Three-index conditions on a few orbitals: quintet NbCl at 4.6 Å, (10e, 9o)

The bond is stretched from 2.30 to 4.6 Å. H is the Coulomb Hamiltonian of 10 electrons in the 9 natural orbitals of a ⁵B₂ CASSCF/def2-SVP (core potential on Nb) solution, with 10 inner orbitals (6 a₁, 2 b₁, 2 b₂) kept full. This finite model is defined by its integrals in double precision, and its lower bounds say nothing about the continuum.

Orbitals (C2v labels; main atomic weights; outer means beyond the valence shells):
1 (b₁): Cl 3pπ
2 (a₁): Cl 3pσ
3 (b₂): Cl 3pπ
4 (a₁): on Nb; Nb 5s 67%, Nb 4d 22%
5 (b₁): Nb 4dπ
6 (a₁): on Nb; Nb 4d 80%, Nb 5s 18%
7 (a₂): Nb 4dδ
8 (a₁): outer Cl d
9 (b₂): outer Cl dπ

The determinant Φ with occupations |222111100⟩ and unpaired spins up lies at −515.5983 hartree. E is H's lowest quintet eigenvalue, in millihartree (mEh) from there, and −E will be called the correlation energy. On which orbitals must T1 and T2′ be imposed to mend the DQG lower bound?

Energy bounds are rounded outwards (lower ones down, upper ones up). The gaps and percentages that follow come from the printed numbers.

⟨H⟩ is linear in the one- and two-electron density matrices (the moments), so its minimum under conditions that every state obeys is a lower bound, here certified in interval arithmetic. The minimizing moments are called the optimum. With annihilators a, occupations n = a†a and their total N, ⟨B†B⟩ ≥ 0 for any linear combination B of monomials aa (D), a†a† (Q) or a†a (G). For aaa (T1) or a†aa (T2), the three-electron terms cancel in ⟨B†B + BB†⟩ ≥ 0. T2′ is ⟨B†B + CC†⟩ ≥ 0, where C is of type a†aa and B adds single annihilators to it. The moments are averaged over the quintet (Ψ's below, too), and obey the sum rules ⟨S²⟩ = 6 and ⟨X(N − 10)⟩ = 0 for X = 1 or a†a.

Full CI (670 ⁵B₂ functions) gives a state Ψ with the leading weights |222111100⟩ 0.9906, |211111111⟩ 0.0039, |220111120⟩ 0.0014, |220111102⟩ 0.0014, |202111120⟩ 0.0013, |202111102⟩ 0.0011 and occupations 2.000, 1.991, 1.990, 1.000, 1.000, 1.000, 1.000, 0.010, 0.009. Ψ proves E ≤ −23.0913 and is numerically exact, so a lower bound's gap to that is its own slack. DQG gives E ≥ −31.26 in 0.2 s, a gap of 8.1687 mEh, or 35% of the correlation energy.

Restricted to k orbitals, T1 and T2′ are matrices with one row for each operator, or k(2k² − k + 1) spin-adapted rows. The DQG optimum, with (uncertified) occupations 1.922, 1.969, 1.967, 1.019, 1.018, 1.054, 1.024, 0.013, 0.013, violates them by over 10⁻⁵ on 14 of the 36 pairs, 65 of the 84 triples and 120 of the 126 quadruples of orbitals. An eigenvalue is the least value of a condition's mean square over B with coefficients of norm 1. Each line below adds the conditions on one of the most violated sets to DQG, or on all sets of a size at once, as separate matrices.
orbitals | rows | lowest eigenvalue | E ≥ | DQG gap closed
{1,9} | 14 | −0.0061 | −30.80 | 5.6%
{1,8} | 14 | −0.0057 | −30.90 | 4.4%
{2,4,5} | 48 | −0.0091 | −31.24 | 0.2%
{1,8,9} | 48 | −0.0062 | −30.67 | 7.2%
{1,3,9} | 48 | −0.0062 | −29.94 | 16%
{2,4,5,6} | 116 | −0.0096 | −31.22 | 0.5%
{2,4,5,9} | 116 | −0.0096 | −31.15 | 1.3%
{1,2,4,5} | 116 | −0.0094 | −31.24 | 0.2%
{2,4,5,8} | 116 | −0.0093 | −31.09 | 2.1%
all pairs | 504 | – | −29.90 | 17%
all triples | 4032 | – | −27.72 | 43%

Now grow the best of those quadruples, 2 [Cl 3pσ], 4 [on Nb], 5 [Nb 4dπ] and 8 [outer Cl d], by adding each time the orbital that exposes the lowest eigenvalue. The DQG optimum violates T1 on the set. Take B₁ = a₈↑a₅↓a₂↑ and B₂ = a₈↑a₅↑a₂↓ (braces are anticommutators).
rounded mean of | Ψ | DQG
{B₁†, B₁} = n₂↑n₅↓n₈↑ + (1−n₂↑)(1−n₅↓)(1−n₈↑) = 1 − n₂↑ − n₅↓ − n₈↑ + n₂↑n₅↓ + n₂↑n₈↑ + n₅↓n₈↑ | 0.00157 | 0.00508
{B₂†, B₂} = n₂↓n₅↑n₈↑ + (1−n₂↓)(1−n₅↑)(1−n₈↑) | 0.00296 | 0.00490
{B₁†, B₂} = [n₈↑ + (1−n₈↑)]a†₂↑a†₅↓a₅↑a₂↓ = a†₂↑a†₅↓a₅↑a₂↓ | 0.00002 | 0.00513
In the last column the cross term's size exceeds the Cauchy–Schwarz limit √(0.00508×0.00490) = 0.00499. For B = B₁ − B₂, ⟨B†B + BB†⟩ = 0.00508 + 0.00490 − 2×0.00513 = −0.00028, against 0.00449 in Ψ.
The DQG optimum violates T2′ on the set. For B = a†₈↓a₈↑a₅↑, {B†, B} = n₅↑n₈↑(1−n₈↓) + (1−n₅↑)(1−n₈↑)n₈↓ = n₈↓ + n₅↑n₈↑ − n₅↑n₈↓ − n₈↑n₈↓ has the mean 0.0021 in Ψ, but −0.0013 in that optimum. With 116 rows on {2,4,5,8} (0.2 s), E ≥ −31.09: 2.1% of the DQG gap is closed.

Adding orbital 1, 3, 6, 7 or 9 would expose an eigenvalue of −0.0049, −0.0013, −0.0050, −0.0038 or −0.0037, so 6 [on Nb] is next. The previous optimum violates T1 on the enlarged set. For B = a₆↑a₅↓a₅↑, {B†, B} = n₅↑n₅↓n₆↑ + (1−n₅↑)(1−n₅↓)(1−n₆↑) = 1 − n₅↑ − n₅↓ − n₆↑ + n₅↑n₅↓ + n₅↑n₆↑ + n₅↓n₆↑ has the rounded mean 0.0000 in Ψ, but −0.0013 in that optimum.
The previous optimum violates T2′ on the enlarged set. Take B₁ = a†₂↓a₈↑a₄↑, B₂ = a†₆↓a₈↑a₆↑, B₃ = a†₄↓a₈↑a₆↑ and B₄ = a†₈↓a₈↑a₂↑.
rounded mean of | Ψ | optimum
{B₁†, B₁} = (1−n₂↓)n₄↑n₈↑ + n₂↓(1−n₄↑)(1−n₈↑) = n₂↓ − n₂↓n₄↑ − n₂↓n₈↑ + n₄↑n₈↑ | 0.497061 | 0.485833
{B₂†, B₂} = n₆↑(1−n₆↓)n₈↑ + (1−n₆↑)n₆↓(1−n₈↑) | 0.500018 | 0.474008
{B₃†, B₃} = (1−n₄↓)n₆↑n₈↑ + n₄↓(1−n₆↑)(1−n₈↑) | 0.333334 | 0.319784
{B₄†, B₄} = n₂↑n₈↑(1−n₈↓) + (1−n₂↑)(1−n₈↑)n₈↓ | 0.000670 | 0.000109
{B₁†, B₂} = [n₈↑ + (1−n₈↑)]a†₄↑a†₆↓a₆↑a₂↓ = a†₄↑a†₆↓a₆↑a₂↓ | 0.000248 | 0.002447
{B₁†, B₃} = [n₈↑ + (1−n₈↑)]a†₄↑a†₄↓a₆↑a₂↓ = a†₄↑a†₄↓a₆↑a₂↓ | −0.000003 | 0.000551
{B₁†, B₄} = −[n₈↑ + (1−n₈↑)]a†₄↑a†₈↓a₂↓a₂↑ = −a†₄↑a†₈↓a₂↓a₂↑ | 0.004758 | 0.004852
{B₂†, B₃} = −[n₆↑n₈↑ − (1−n₆↑)(1−n₈↑)]a†₄↓a₆↓ = (1 − n₆↑ − n₈↑)a†₄↓a₆↓ | −0.000013 | −0.001384
{B₂†, B₄} = −[n₈↑ + (1−n₈↑)]a†₆↑a†₈↓a₆↓a₂↑ = −a†₆↑a†₈↓a₆↓a₂↑ | −0.000375 | 0.004014
{B₃†, B₄} = −[n₈↑ + (1−n₈↑)]a†₆↑a†₈↓a₄↓a₂↑ = −a†₆↑a†₈↓a₄↓a₂↑ | −0.000202 | −0.004072
For B = B₁ + B₂ − B₃ − 82B₄, the last column gives ⟨B†B + BB†⟩ = 0.485833 + 0.474008 + 0.319784 + 6724×0.000109 + 2×0.002447 − 2×0.000551 − 164×0.004852 + 2×0.001384 − 164×0.004014 − 164×0.004072 = −0.102731, against 5.084081 in Ψ. With 230 rows on {2,4,5,6,8} (0.3 s), E ≥ −31.05: 2.6% of the DQG gap is closed.

Adding orbital 1, 3, 7 or 9 would expose an eigenvalue of −0.0051, −0.0019, −0.0057 or −0.0031, so 7 [Nb 4dδ] is next. The previous optimum violates T1 on the enlarged set. For B = a₈↑a₇↓a₇↑, {B†, B} = n₇↑n₇↓n₈↑ + (1−n₇↑)(1−n₇↓)(1−n₈↑) = 1 − n₇↑ − n₇↓ − n₈↑ + n₇↑n₇↓ + n₇↑n₈↑ + n₇↓n₈↑ has the rounded mean 0.0000 in Ψ, but −0.0017 in that optimum.
The previous optimum violates T2′ on the enlarged set. For B = a†₂↓a₇↓a₇↑, {B†, B} = (1−n₂↓)n₇↑n₇↓ + n₂↓(1−n₇↑)(1−n₇↓) = n₂↓ − n₂↓n₇↑ − n₂↓n₇↓ + n₇↑n₇↓ has the rounded mean 0.000 in Ψ, but −0.003 in that optimum. With 402 rows on {2,4,5,6,7,8} (0.4 s), E ≥ −30.97: 3.6% of the DQG gap is closed.

Adding orbital 1, 3 or 9 would expose an eigenvalue of −0.0053, −0.0018 or −0.0034, so 1 [Cl 3pπ] is next. With 644 rows on {1,2,4,5,6,7,8} (0.8 s), E ≥ −30.00: 15% of the DQG gap is closed.

Adding orbital 3 or 9 would expose an eigenvalue of −0.0031 or −0.0042, so 9 [outer Cl dπ] is next. With 968 rows on {1,2,4,5,6,7,8,9} (1.6 s), E ≥ −28.28: 36% of the DQG gap is closed.

Orbital 3 [Cl 3pπ] comes last. With 1,386 rows on {1,2,3,4,5,6,7,8,9} (3.8 s), E ≥ −23.2298: 98% of the DQG gap is closed, and 0.1385 mEh (0.60% of the correlation energy) is left.